Delsarte–Yudin and Cohn–Woo three-point bounds for 96 particles on the sphere S⁹ with the image-screened repulsion 1/r − 1/√(r² + 0.36)

N = 96 classical particles lie on the unit sphere in ℝ¹⁰, and r is the chord between two. The energy E sums 1/r − 1/√(r² + 0.36) over all 4560 pairs, and E₀ is its minimum.

Bounds are rounded outwards (lower ones down, upper ones up). The percentages that pairs and triples leave or close come from the printed bounds.

Write 1/r − 1/√(r² + 0.36) as f(t), with t = x·y = 1 − r²/2. The zonal polynomials of S⁹ are P₁ = t, P₂ = (10t² − 1)/9, P₃ = (4t³ − t)/3, P₄ = (56t⁴ − 24t² + 1)/33, P₅ = (224t⁵ − 140t³ + 15t)/99, … By the addition theorem, each structure factor S_k = 1 + (1/48) Σ_pairs P_k(t) is a sum of squares. For h = Σ c_k P_k,
E = 4608 c₀ − 48 h(1) + Σ_pairs (f − h) + 48 Σ_(k≥1) c_k S_k,
so E₀ ≥ 4608 c₀ − 48 h(1) if h ≤ f and c₁, c₂, … ≥ 0.

Where should h touch f? The uniform moments are ⟨t^j⟩ = 0, 1/10, 0, 1/40, 0, … If S₁ to S_m vanished, a particle's 95 partners would have Σ t^j = 96⟨t^j⟩ − 1 = −1, 43/5, −1, 7/5, −1, … up to j = m. Rule m, the Gauss or Radau quadrature for these sums, puts w partners at each root t of a polynomial. As f's derivatives are nonnegative, its Hermite interpolant there is an h ≤ f. Each has c_k ≥ 0, and proves E₀ ≥ 48 Σ w f. The last column is the rule's own 1 + Σ w P_(m+1)(t), which no real configuration can make negative. All entries are calculated from the unrounded t and w.
m | polynomial | t (w) | f(t) | lower bound | S_(m+1)
1 | 95t + 1 | −0.011 (95) | 0.05535 | 252.4 | −9.5
2 | (t + 1)(235t − 19) | −1 (8.03), 0.081 (86.97) | 0.02109, 0.06309 | 271.4 | −9.3
3 | 425t² + 45t − 38 | −0.357 (40.87), 0.251 (54.13) | 0.03667, 0.08337 | 288.55 | −0.89
4 | (t + 1)(228t² + 7t − 19) | −1 (0.74), −0.304 (45.08), 0.274 (49.18) | 0.02109, 0.03875, 0.08696 | 289.867 | 0.50
At m = 5, 124t³ + 180t² − t − 15 has a root outside (−1, 1). Rule 4 has S₆ = 2.9, S₇ = 0.12, S₈ = 1.1, S₉ = 0.33, S₁₀ = 2.0, and nothing negative up to k = 18, so by duality those degrees add nothing.

For an explicit h of degree 4, round the nodes to −1, −0.3, −0.3, 0.3, 0.3 (doubled where h is tangent). Calculated unrounded and shown to 6 decimals, f's divided differences are
order 0: 0.021087, 0.038935, 0.038935, 0.091376, 0.091376
order 1: 0.025498, 0.042164, 0.087401, 0.175398
order 2: 0.023809, 0.075394, 0.146663
order 3: 0.039681, 0.118781
order 4: 0.060846
h = 0.021087 + 0.025498(t + 1) + 0.023809(t + 1)(t + 0.3) + 0.039681(t + 1)(t + 0.3)² + 0.060846(t + 1)(t + 0.3)²(t − 0.3)
= 0.055656 + 0.07671t + 0.100076t² + 0.118781t³ + 0.060846t⁴
= 0.067185 + 0.106406 P₁ + 0.113538 P₂ + 0.089086 P₃ + 0.035856 P₄.
Here f − h = (t + 1)(t + 0.3)²(t − 0.3)² f⁽⁵⁾(ξ)/120 ≥ 0, h(1) = 0.41207 and E₀ ≥ 289.80.

Could real particles follow rule 4? Call its shells A, B, C. The polynomials ℓ_a = Σ ℓ_ak P_k that are 1 on shell a and 0 on the others are 0.0188 + 0.0347 P₁ + 1.0158 P₂, 0.432 − 1.806 P₁ − 2.238 P₂, 0.5492 + 1.7713 P₁ + 1.2221 P₂. Sums of their products would be uniform averages, so a pair in shell c, at t, would carry 96 Σ ℓ_ak ℓ_bk P_k(t)/n_k − ℓ_a(1)δ_bc − ℓ_b(1)δ_ac triangles with the other sides a and b, where n_k = 1, 10, 54 counts harmonics. The table uses the unrounded t and ℓ, and takes each triangle on one of its sides.
ab on c | Gram determinant | count
AA on A | −4 | −0.282
AB on A | −1.702 | 0.951
AC on A | −0.527 | −0.933
BB on A | −0.371 | −4.49
BC on A | −0.001 | 48.623
CC on A | −0.3 | 1.489
BB on B | 0.666 | 15.536
BC on B | 0.79 | 28.622
CC on B | 0.712 | 19.763
CC on C | 0.816 | 30.039
The count is negative for AA on A, AC on A and BB on A. The count is positive, although a negative determinant forbids the triangle, for AB on A, BC on A and CC on A.

For three distinct particles x, y, z let u = x·y, v = x·z, p = y·z − uv and q = (1 − u²)(1 − v²). The zonal polynomials of the azimuths about x become Q₀ = 1, Q₁ = p, Q₂ = (9p² − q)/8, Q₃ = (11p³ − 3pq)/8, Q₄ = (143p⁴ − 66p²q + 3q²)/80, Q₅ = (39p⁵ − 26p³q + 3pq²)/16, … Averaged over triples, M_k[i, j] = 94⟨u^i v^j Q_k⟩ + ⟨u^(i+j) (1 − u²)^k⟩ is positive semidefinite, by the same addition theorem, and the Gram determinant requires q ≥ p². A semidefinite program adds this up to total degree D, and interval arithmetic verifies its bound.
D | moments | nearest shells t (w) with w > 0.06, uncertified | lower bound | seconds
8 | 40 | −1 (0.7), −0.3 (45.1), 0.27 (49.1) | 289.905 | 0.4
10 | 66 | −1 (0.5), −0.88 (0.4), −0.33 (22.8), −0.27 (22.6), 0.28 (48.6) | 289.981 | 2.1
12 | 101 | …, −0.87 (0.1), −0.58 (1.8), −0.29 (43.8), 0.07 (1.3), 0.28 (47.5) | 290.033 | 3.7
14 | 146 | …, −0.57 (1.5), −0.3 (41.7), −0.15 (2.5), 0.12 (2.5), 0.28 (46.2) | 290.064 | 11
16 | 203 | …, −0.4 (3.2), −0.28 (40.9), 0.1 (1.1), 0.24 (8.9), 0.29 (38.7) | 290.069 | 19

The best of 607 numerical descents has, numerically, 31 kinds of site, with t from −0.998 to 0.415. Its verified energy gives 290.069 ≤ E₀ ≤ 290.712. Random positions average 316.99, so the correlation energy (the amount that the upper bound saves) is 26.28. Pairs alone leave 3.2% of the correlation energy. Triples close 4.5% of that at D = 8, 13.5% at D = 10, 19.6% at D = 12, 23.3% at D = 14 and 23.9% at D = 16, leaving 2.4%.

At D = 12 the gain over pairs (uncertified) falls to 27% without M₁, 45% without M₂ and 26% without M₃. It stays above 95% without any one of q ≥ p², M₀, M₄ and M₅. These tests don't cover the other constraints. At D = 16, S₁ to S₆ are 0, 0.00039, 0, 0.046, 0.56, 2.7 in the relaxed optimum (where 0 means under 10⁻⁴) and 3.7×10⁻¹⁰, 0.0045, 0.0010, 0.097, 0.94, 2.0 in the trial. On the trial, the certificate's slack comes from penalized triangles (42%), M₃ (31%), M₂ (12%), M₄ (11%) and smaller terms (4%). No pair's slack can exceed the gap, so interval bounds on it show that a ground state has every r ≥ 0.23.